A moment bootstrap for the ionic t–V model on a chain with four-rings and six sites per cell at n = 1/3

Spinless fermions move on an infinite one-dimensional lattice with sites A, B, C, D, E and F in each cell. Each cell's bonds, with the far end's cell offset in brackets, are of four types:
  α: A–B, A–C
  β: A–D, D–A(1)
  γ: B–F, E–C(1)
  δ: D–E, D–F
Coordination numbers are 4 for A and D, and 2 for B, C, E and F.

  H = Σ_bonds [−t T_ij + V n_i n_j] + Σ_sites ε n_i,

with T_ij = c†_i c_j + h.c. and n_i = c†_i c_i. Here t = 1 and V = 0.5; ε = −2 on A, E and F; ε = 2 on B, C and D. There are n = 1/3 fermions per site, or 2 per cell, and e is the ground-state energy per site. Which families of operators raise the lower bound on e most?

Bounds on e are rounded outwards (lower ones down, upper ones up). Gaps and percentages come from the rounded bounds.

For any operators O_a, the matrix ⟨O_a† O_b⟩ is positive semidefinite. The expectation values (moments) of a ground state averaged over the symmetries of H obey this. So the least energy of all symmetric moments that do, and that have the given density, is a lower bound, which a sum of squares certifies. Sites are named by position, so B1 is site B of cell 1. The equations of motion
  [c(A1), H] = −[c(D0) + c(B1) + c(C1) + c(D1)] − 2 c(A1) + 0.5 [n(D0) + n(B1) + n(C1) + n(D1)] c(A1),
  [c(B0), H] = −[c(A0) + c(F0)] + 2 c(B0) + 0.5 [n(A0) + n(F0)] c(B0),
  [c(D0), H] = −[c(A0) + c(E0) + c(F0) + c(A1)] + 2 c(D0) + 0.5 [n(A0) + n(E0) + n(F0) + n(A1)] c(D0)
suggest which O to try.

Positive density matrices on single bonds, kept throughout, give e ≥ −1.183867. At that optimum the amplitudes g = ⟨c†_i c_j⟩ around site A have Σg² = 2 × 0.247² + 2 × 0.440² ≈ 0.509, above Pauli's limit ⟨n⟩(1 − ⟨n⟩) = 0.737 × 0.263 ≈ 0.194. Operators are taken from windows: those of radius 0 to 4, counted in bonds, around the sites B0 F0 hold 2, 4, 8, 14 and 20 sites. Taking as O every c_i and c†_i in the largest window gives −0.928612. With windows of radius 0, 1, 2, 3 and 4 this bound is −1.183867, −1.017125, −0.931968, −0.928704 and −0.928612.

Upper bounds come from trial states. Uncorrelated sites, filled at random so as to minimize just the on-site terms, have energy −2/3. A Hartree–Fock state with about equal densities on equivalent sites gives e ≤ −0.912177. A matrix-product state of bond dimension 16 gives e ≤ −0.912590. A gap is the distance from a lower bound to −0.912590, relative to the energy −2/3 + 0.912590 ≈ 0.245923 gained over the uncorrelated sites.

Each round now tries every remaining family and keeps the best. One-site operators fill the window of radius 4, and the others that of radius 3, which has 16 bonds. Here a pair i, j is a bond; a triple i, j, k is any three connected sites; l is two bonds from i; ñ_i = n_i − ½. Adjoints are included. The 6-site ρ is the density matrix of the sites A0 B0 C0 D0 E0 F0. A ground state also has ⟨[H, O]⟩ = 0, which is tried for number-conserving O of low degree whose equation needs no new moments. Trials above a size limit were skipped. Each entry is the rise of the rounded lower bound, in percent of the distance 0.016022 from −0.928612 to the upper bound, and 0 stands for anything under 0.05.
family | new moments at first | round 1 | round 2
{n_i, c†_i c_j} | 275 | 1.2 | 0.9
c_i c_j | 60 | 13.4 | 0
ñ_i c_j | 418 | 94.4 | kept
ñ_i ñ_j | 57 | 0 | 0
c_i c_j c_k | 341 | 0 | 0.7
c†_i c_l | 242 | 0 | 0
c_i c_l | 140 | 0 | 0
ñ_i c_l | 752 | 0 | not tried
6-site ρ | 464 | 71.6 | 3.1
⟨[H, O]⟩ = 0 | 0 | no equations | 0.6
Once ñ_i c_j is in, the gain from c_i c_j c_k grows from 0% to 0.7%. Once ñ_i c_j is in, the gain from ⟨[H, O]⟩ = 0 grows from 0% to 0.6%. Most of what 6-site ρ offered in round 1 is also supplied by ñ_i c_j. Most of what c_i c_j offered in round 1 is also supplied by ñ_i c_j.

In the ladder each row adds to those above it. The last columns are some uncertified means at one optimum. Sums and limits use their unrounded values.
added | moments | largest matrix | seconds for this solve alone | lower bound | gap | n_i on A | n_i on E and F | T_ij on α | T_ij on β | T_ij on δ | Σg² | Pauli's limit
bonds only | 12 | 2 | <0.1 | −1.183867 | 110% | 0.737 | 0.418 | 0.493 | 0.881 | 0.663 | 0.509 | 0.194
c_i | 70 | 20 | <0.1 | −0.928612 | 6.5% | 0.550 | 0.595 | 0.325 | 0.288 | 0.325 | 0.094 | 0.248
ñ_i c_j | 488 | 52 | 0.1 | −0.913495 | 0.37% | 0.523 | 0.618 | 0.316 | 0.261 | 0.302 | 0.084 | 0.249
6-site ρ | 874 | 52 | 0.6 | −0.913001 | 0.17% | 0.522 | 0.619 | 0.316 | 0.261 | 0.302 | 0.084 | 0.250

From the bound −0.913001 after round 2, leaving out c_i costs 0.035194; ñ_i c_j costs 0.004138; 6-site ρ costs 0.000494.

Result: −0.913001 ≤ e ≤ −0.912590, a gap of 0.17%.